Two-electron density-matrix bounds for InS at 2.8 Å, (7e, 7o)

The bond is stretched from 2.30 to 2.8 Å. H is the Coulomb Hamiltonian of 7 electrons in the 7 natural orbitals of a ²B₁ CASSCF/def2-SVP (core potential on In) solution, with 15 inner orbitals (8 a₁, 1 a₂, 3 b₁, 3 b₂) kept full. This finite model is defined by its integrals in double precision, and its lower bounds say nothing about the continuum.

Orbitals (C2v labels; main atomic weights):
1 (b₂): S 3pπ
2 (a₁): σ; S 3p 66%, In 5s 22%
3 (a₁): σ*; In 5s 72%, In 5p 15%
4 (b₁): S 3pπ
5 (b₁): In 5pπ
6 (a₁): σ*; In 5p 65%, S 3p 19%
7 (b₂): In 5pπ

The determinant Φ with occupations |2221000⟩ and unpaired spins up lies at −586.6280 hartree. E is H's lowest doublet eigenvalue, in millihartree (mEh) from there, and −E will be called the correlation energy. How closely does each positivity condition bound E, and what does it forbid?

Energy bounds are rounded outwards (lower ones down, upper ones up). The gaps and percentages that follow come from the printed numbers, and are rounded down where marked ≥.

⟨H⟩ is linear in the one- and two-electron density matrices (the moments), so its minimum under conditions that every state obeys is a lower bound, here certified in interval arithmetic. The minimizing moments are called the optimum. With annihilators a, occupations n = a†a and their total N, ⟨B†B⟩ ≥ 0 for any linear combination B of monomials aa (D), a†a† (Q) or a†a (G). For aaa (T1) or a†aa (T2), the three-electron terms cancel in ⟨B†B + BB†⟩ ≥ 0. With S_z = S = 1/2, the sum rules are ⟨X(N↑ − 4)⟩ = ⟨X(N↓ − 3)⟩ = ⟨XS₊⟩ = 0 for X = 1 or a†a. They fix 6 ↑↑, 12 ↑↓ and 3 ↓↓ electron pairs, and 3, 12 and 6 hole pairs. The 503 distinct moments fill blocks of these sizes.
operators | A₁ | A₂ | B₁ | B₂
D, Q, ΔS_z = 0 | 17 | 8 | 12 | 12
D, Q, ΔS_z = ±1 | 5 | 4 | 6 | 6
G, ΔS_z = 0 | 34 | 16 | 24 | 24
G, ΔS_z = ±1 | 17 | 8 | 12 | 12
T1, ΔS_z = ±1/2 | 39 | 36 | 36 | 36
T1, ΔS_z = ±3/2 | 7 | 12 | 8 | 8
T2, ΔS_z = ±1/2 | 138 | 108 | 122 | 122
T2, ΔS_z = ±3/2 | 39 | 36 | 36 | 36

H couples Φ by V = 69 mEh to a function with occupations |2201200⟩ that lies Δ = 430 above it, so those two alone reach about Δ/2 − √(V² + Δ²/4) = −11. Full CI (196 ²B₁ functions) gives a state Ψ with the leading weights |2221000⟩ 0.934, |2201200⟩ 0.020, |1121011⟩ 0.0081, |2021020⟩ 0.0064, |1211011⟩ 0.0043, |2201002⟩ 0.0032 and occupations 1.975, 1.966, 1.931, 0.999, 0.051, 0.043, 0.034. Another doublet lies only about 7.3 mEh higher, so an optimum may resemble a mixture of states more than Ψ. Ψ proves E ≤ −41.7420 and is numerically exact, so a lower bound's gap to that is its own slack. Among cheaper upper bounds, CISD (44 functions) gives −38.7, CISDT (115 functions) gives −40.79 and CISDTQ (177 functions) gives −41.687, with excitations counted by orbital occupations.

In the ladder, Pauli caps each spin orbital at one electron. An eigenvalue is the least value of a condition's mean square over B with coefficients of norm 1, and the last column has those below −10⁻⁵ of the next two conditions, at each optimum.
conditions | E ≥ | gap | gap over −E | seconds | eigenvalues
D | −1892 | 1850.258 | 4433% | 0.3 | Q −2.5, G −8.8
D+Pauli | −1499 | 1457.258 | 3491% | 0.3 | Q −1.0, G −4.1
DQ | −514 | 472.258 | 1131% | 0.3 | G −1.6, T1 −0.46
DG | −56.86 | 15.118 | 36% | 0.5 | Q −0.031, T1 −0.028
DQG | −51.17 | 9.428 | 23% | 0.7 | T1 −0.016, T2 −0.021
DQG+T1 | −45.93 | 4.188 | 10% | 1.3 | T2 −0.0095
DQG+T2 | −41.9136 | 0.1716 | 0.41% | 5.5 | T1 −0.00011
DQG+T1+T2 | −41.9129 | 0.1709 | 0.41% | 6.9 | –

D alone lets orbital 3 [σ*] hold 3.46 electrons, and Pauli closes 21% of the D gap.

The D+Pauli optimum violates Q, for example on orbitals 3 [σ*] and 5 [In 5pπ]. For B = a†₃↓a†₅↑, B†B = (1−n₃↓)(1−n₅↑) = 1 − n₃↓ − n₅↑ + n₃↓n₅↑ has the mean 0.012 in Ψ, but −0.584 in that optimum. In all, Q closes 68% of the D+Pauli gap. Imposing this inequality alone gives E ≥ −1458, or 4.2% of the gain from Q. All of Q on these 2 orbitals gives E ≥ −1394, or 11% of that gain.

The DQ optimum violates G, for example on orbitals 1 [S 3pπ] and 5 [In 5pπ]. For B = a†₁↑a₅↓, B†B = (1−n₁↑)n₅↓ = n₅↓ − n₁↑n₅↓ has the rounded mean 0.000 in Ψ, but −0.192 in that optimum. In all, G closes 98% of the DQ gap. Imposing this inequality alone gains next to nothing. All of G on these 2 orbitals gives E ≥ −512, or 0.4% of the gain from G.

The DG optimum violates Q, for example on orbital 4 [S 3pπ]. For B = a†₄↑a†₄↓, B†B = (1−n₄↑)(1−n₄↓) = 1 − n₄↑ − n₄↓ + n₄↑n₄↓ has the mean 0.002 in Ψ, but −0.005 in that optimum. In all, Q closes 38% of the DG gap. Imposing this inequality alone gives E ≥ −56.82, or 0.7% of the gain from Q.

The DQG optimum violates T1, for example on orbitals 1, 4 [S 3pπ] and 7 [In 5pπ]. Take B₁ = a₇↓a₇↑a₄↓ and B₂ = a₄↓a₁↓a₁↑ (braces are anticommutators).
rounded mean of | Ψ | DQG
{B₁†, B₁} = n₄↓n₇↑n₇↓ + (1−n₄↓)(1−n₇↑)(1−n₇↓) = 1 − n₄↓ − n₇↑ − n₇↓ + n₄↓n₇↑ + n₄↓n₇↓ + n₇↑n₇↓ | 0.972 | 0.910
{B₂†, B₂} = n₁↑n₁↓n₄↓ + (1−n₁↑)(1−n₁↓)(1−n₄↓) | 0.007 | 0.000
{B₁†, B₂} = [n₄↓ + (1−n₄↓)]a†₇↑a†₇↓a₁↓a₁↑ = a†₇↑a†₇↓a₁↓a₁↑ | −0.055 | −0.076
In the last column B₂ has a mean square of about zero, which by Cauchy–Schwarz leaves no room for such a cross term. For B = B₁ + 8B₂, ⟨B†B + BB†⟩ = 0.910 + 64×0.000 − 16×0.076 = −0.306, against 0.540 in Ψ. In all, T1 closes 56% of the DQG gap. Imposing this 2×2 block alone gives E ≥ −51.12, or 1.0% of the gain from T1. All of T1 on these 3 orbitals gives E ≥ −51.09, or 1.5% of that gain.

The DQG optimum violates T2, for example on orbitals 1 [S 3pπ], 2 [σ], 4 [S 3pπ], 6 [σ*] and 7 [In 5pπ]. Take B₁ = a†₂↑a₇↓a₄↓ and B₂ = a†₆↑a₄↓a₁↓.
rounded mean of | Ψ | DQG
{B₁†, B₁} = (1−n₂↑)n₄↓n₇↓ + n₂↑(1−n₄↓)(1−n₇↓) = n₂↑ − n₂↑n₄↓ − n₂↑n₇↓ + n₄↓n₇↓ | 0.967 | 0.893
{B₂†, B₂} = n₁↓n₄↓(1−n₆↑) + (1−n₁↓)(1−n₄↓)n₆↑ | 0.005 | −0.001
{B₁†, B₂} = −[n₄↓ + (1−n₄↓)]a†₆↑a†₇↓a₂↑a₁↓ = −a†₆↑a†₇↓a₂↑a₁↓ | −0.050 | −0.063
The last column's −0.001 for B₂ is already impossible, and the cross term makes it worse. For B = B₁ + 9B₂, ⟨B†B + BB†⟩ = 0.893 − 81×0.001 − 18×0.063 = −0.322, against 0.472 in Ψ. In all, T2 closes 98% of the DQG gap. Imposing this 2×2 block alone gives E ≥ −51.14, or 0.3% of the gain from T2. All of T2 on these 5 orbitals gives E ≥ −50.60, or 6.2% of that gain.

The DQG+T1 optimum violates T2, for example on orbitals 1, 4 [S 3pπ] and 7 [In 5pπ]. Take B₁ = a†₄↑a₇↓a₄↓ and B₂ = a†₇↑a₇↓a₁↓.
rounded mean of | Ψ | DQG+T1
{B₁†, B₁} = (1−n₄↑)n₄↓n₇↓ + n₄↑(1−n₄↓)(1−n₇↓) = n₄↑ − n₄↑n₄↓ − n₄↑n₇↓ + n₄↓n₇↓ | 0.9768 | 0.9296
{B₂†, B₂} = n₁↓(1−n₇↑)n₇↓ + (1−n₁↓)n₇↑(1−n₇↓) | 0.0020 | 0.0003
{B₁†, B₂} = −[n₇↓ + (1−n₇↓)]a†₄↓a†₇↑a₄↑a₁↓ = −a†₄↓a†₇↑a₄↑a₁↓ | −0.0393 | −0.0462
In the last column the cross term's size exceeds the Cauchy–Schwarz limit √(0.9296×0.0003) = 0.0167. For B = B₁ + 13B₂, ⟨B†B + BB†⟩ = 0.9296 + 169×0.0003 − 26×0.0462 = −0.2209, against 0.2930 in Ψ. In all, T2 closes 96% of the DQG+T1 gap. Imposing this 2×2 block alone gives E ≥ −45.91, or 0.5% of the gain from T2. All of T2 on these 3 orbitals gives E ≥ −45.88, or 1.2% of that gain.

The optima's moments, here and above, are uncertified. In this selection, n with no arrow counts both spins, and S is an orbital's spin.
rounded mean of | Ψ | DQG+T1+T2 | DQG+T1 | DQG | DQ
n₁ | 1.975 | 1.970 | 1.930 | 1.879 | 1.216
n₂ | 1.966 | 1.965 | 1.956 | 1.952 | 1.433
n₃ | 1.931 | 1.930 | 1.912 | 1.907 | 1.191
n₄ | 0.999 | 1.004 | 1.050 | 1.083 | 1.080
n₅ | 0.051 | 0.052 | 0.060 | 0.073 | 0.862
n₆ | 0.043 | 0.044 | 0.051 | 0.053 | 0.541
n₇ | 0.034 | 0.035 | 0.041 | 0.053 | 0.678
a†₅↑a†₅↓a₃↓a₃↑ | −0.141 | −0.142 | −0.146 | −0.155 | −0.089
a†₆↑a†₆↓a₂↓a₂↑ | −0.080 | −0.081 | −0.094 | −0.105 | −0.115
a†₇↑a†₇↓a₃↓a₃↑ | −0.055 | −0.055 | −0.061 | −0.075 | −0.125
S₁·S₇ | −0.009 | −0.009 | −0.010 | −0.008 | −0.051
S₂·S₆ | −0.006 | −0.006 | −0.006 | −0.005 | 0.003

So −41.9129 ≤ E ≤ −41.7420. CISD provably holds at least 38.7/51.17 ≥ 75.6% of the correlation energy by DQG, and 38.7/41.9129 ≥ 92.3% by DQG+T1+T2.